Effective mass along ∇z from the ground state's density, in an orthorhombic lattice with space group Pbca

In the infinite continuum, H = −∇² + (∇²√ρ)/√ρ has ground state √ρ, where

ρ = 1 − 0.6 C₁ − 0.4 C₂ + 0.3 C₃
C₁ = cos x cos y cos z
C₂ = sin 2y sin z
C₃ = sin 2x sin y

The coordinates are the phases of the reciprocal basis vectors, in which ∇² = ∂x² + 0.75∂y² + 1.25∂z². For small k along ∇z the lowest band is φ|k|². Bound φ = m/m*, which is also a mean-field condensate's superfluid fraction at this density.

Bounds are rounded outwards (lower ones down, upper ones up). Percentages come from the printed numbers.

For periodic u, the state √ρ exp(iκ(z + u)) has energy κ²J, where J = ⟨ρ|∇(z + u)|²⟩ is a mean over the cell. The best u is exact to order κ², so φ = min J/1.25. Subdividing the cell proves 0.27 ≤ ρ ≤ 1.73, so φ ≥ 0.27. By Cauchy–Schwarz, any conserved current also gives a lower bound. A uniform one gives φ ≥ 1/⟨1/ρ⟩ ≥ 0.87, and straight streamlines (Leggett) the mean of each line's harmonic mean, φ ≥ 0.90. At fixed z, ρ averages to 1, so no u(z) improves on φ ≤ 1.

Any u has a residual r = ∇·ρ∇(z + u), and correcting it would lower J by exactly ⟨r (−∇·ρ∇)⁻¹ r⟩. Replacing ρ there by its extremes puts the minimum between J − R/0.27 and J − R/1.73, where R = ⟨r (−∇²)⁻¹ r⟩. These 15 waves are needed, with −∇²f = tf:

wave | t | mean square
f₁ = cos x cos y sin z | 3 | 1/8
f₂ = sin 2y cos z | 4.25 | 1/4
f₃ = cos x sin y | 1.75 | 1/4
f₄ = sin 2z | 5 | 1/2
f₅ = sin x sin 2y sin z | 5.25 | 1/8
f₆ = sin 2x cos y cos z | 6 | 1/8
f₇ = cos x sin y cos 2z | 6.75 | 1/8
f₈ = cos x sin 3y | 7.75 | 1/4
f₉ = cos 2y sin 2z | 8 | 1/4
f₁₀ = cos 2x sin 2z | 9 | 1/4
f₁₁ = sin 2x cos 3y cos z | 12 | 1/8
f₁₂ = cos 2x cos 2y sin 2z | 12 | 1/8
f₁₃ = cos x sin 3y cos 2z | 12.75 | 1/8
f₁₄ = sin 3x sin 2y sin z | 13.25 | 1/8
f₁₅ = cos 4y sin 2z | 17 | 1/4

∇z·∇C₁ = −1.25 f₁, ∇z·∇C₂ = 1.25 f₂ and ∇z·∇C₃ = 0. So u = 0 has r = 0.75 f₁ − 0.5 f₂ and R = 0.75²×(1/8)/3 + 0.5²×(1/4)/4.25 ≈ 0.03814, giving 0.886 ≤ φ ≤ 0.983, which gains nothing from below. Next vary u in f₁ and f₂.

−∇·(C₁∇f₁) = (5/16) f₄ + (1/2) f₉ + (9/16) f₁₀ + (3/4) f₁₂
−∇·(C₂∇f₁) = (1/16) f₃ − (11/16) f₇ + (13/16) f₈ − (23/16) f₁₃
−∇·(C₃∇f₁) = (7/16) f₅ + (23/16) f₁₄
−∇·(C₁∇f₂) = (3/8) f₃ + f₇ + (9/8) f₈ + (7/4) f₁₃
−∇·(C₂∇f₂) = (5/8) f₄ − (17/8) f₁₅
−∇·(C₃∇f₂) = (11/8) f₆ − (23/8) f₁₁

With coefficients c₁ and c₂, J = 1.25 − 0.1875 c₁ + 0.25 c₂ + 0.375 c₁² + 1.0625 c₂². Near its minimum, u = 0.25 f₁ − 0.12 f₂ has J ≈ 1.21186 and
r = 0.01 f₂ − 0.02075 f₃ + 0.016875 f₄ − 0.0328125 f₅ + 0.0495 f₆ − 0.14075 f₇ + 0.00025 f₈ + 0.075 f₉ + 0.084375 f₁₀ − 0.1035 f₁₁ + 0.1125 f₁₂ − 0.26975 f₁₃ − 0.1078125 f₁₄ + 0.102 f₁₅.
Then R ≈ 0.00213 (its largest parts being 33% from f₁₃, 17% from f₇ and 9.3% from f₁₀), so 0.9631 ≤ φ ≤ 0.9686. The best u has the symmetry of ∇z·∇ρ, and all such waves up to a cutoff give:

symmetrized waves in u | J/1.25 ≤ | φ ≥ | φ ≤ | width/(1 − φ) | time
5 with t ≤ 4.25 | 0.9695 | 0.9633 | 0.9685 | 16% | 1 ms
11 with t ≤ 7.75 | 0.9691 | 0.9641 | 0.9683 | 13% | 1 ms
26 with t ≤ 13 | 0.9680 | 0.9666 | 0.9678 | 3.7% | 1 ms
58 with t ≤ 22.25 | 0.96760 | 0.96732 | 0.96756 | 0.74% | 2 ms
129 with t ≤ 38.25 | 0.967514 | 0.967483 | 0.967509 | 0.080% | 3 ms
284 with t ≤ 65.25 | 0.9675034 | 0.9675013 | 0.9675031 | 0.0055% | 12 ms
492 with t ≤ 93 | 0.96750272 | 0.96750246 | 0.96750268 | 0.00068% | 14 ms

So 1.03358886 ≤ m*/m ≤ 1.03358911. Second order in ρ − 1 gives 1 − 0.03814/1.25, which is provably too high, by about 6.1% of 1 − φ. Along ∇x, φ lies in [0.9638, 0.9639], so that direction is heavier. Along ∇y, φ lies in [0.9540, 0.9541], so that direction is heavier.

Changing the modulation gives:

ρ | second order | certified φ
1 − 0.3 C₁ − 0.2 C₂ + 0.15 C₃ | 0.9924 | [0.9922, 0.9923]
1 − 0.4 C₂ + 0.3 C₃ | 0.9882 | [0.9878, 0.9879]
1 − 0.6 C₁ + 0.3 C₃ | 0.9813 | [0.9804, 0.9805]
1 − 0.6 C₁ − 0.4 C₂ | 0.9695 | [0.9678, 0.9679]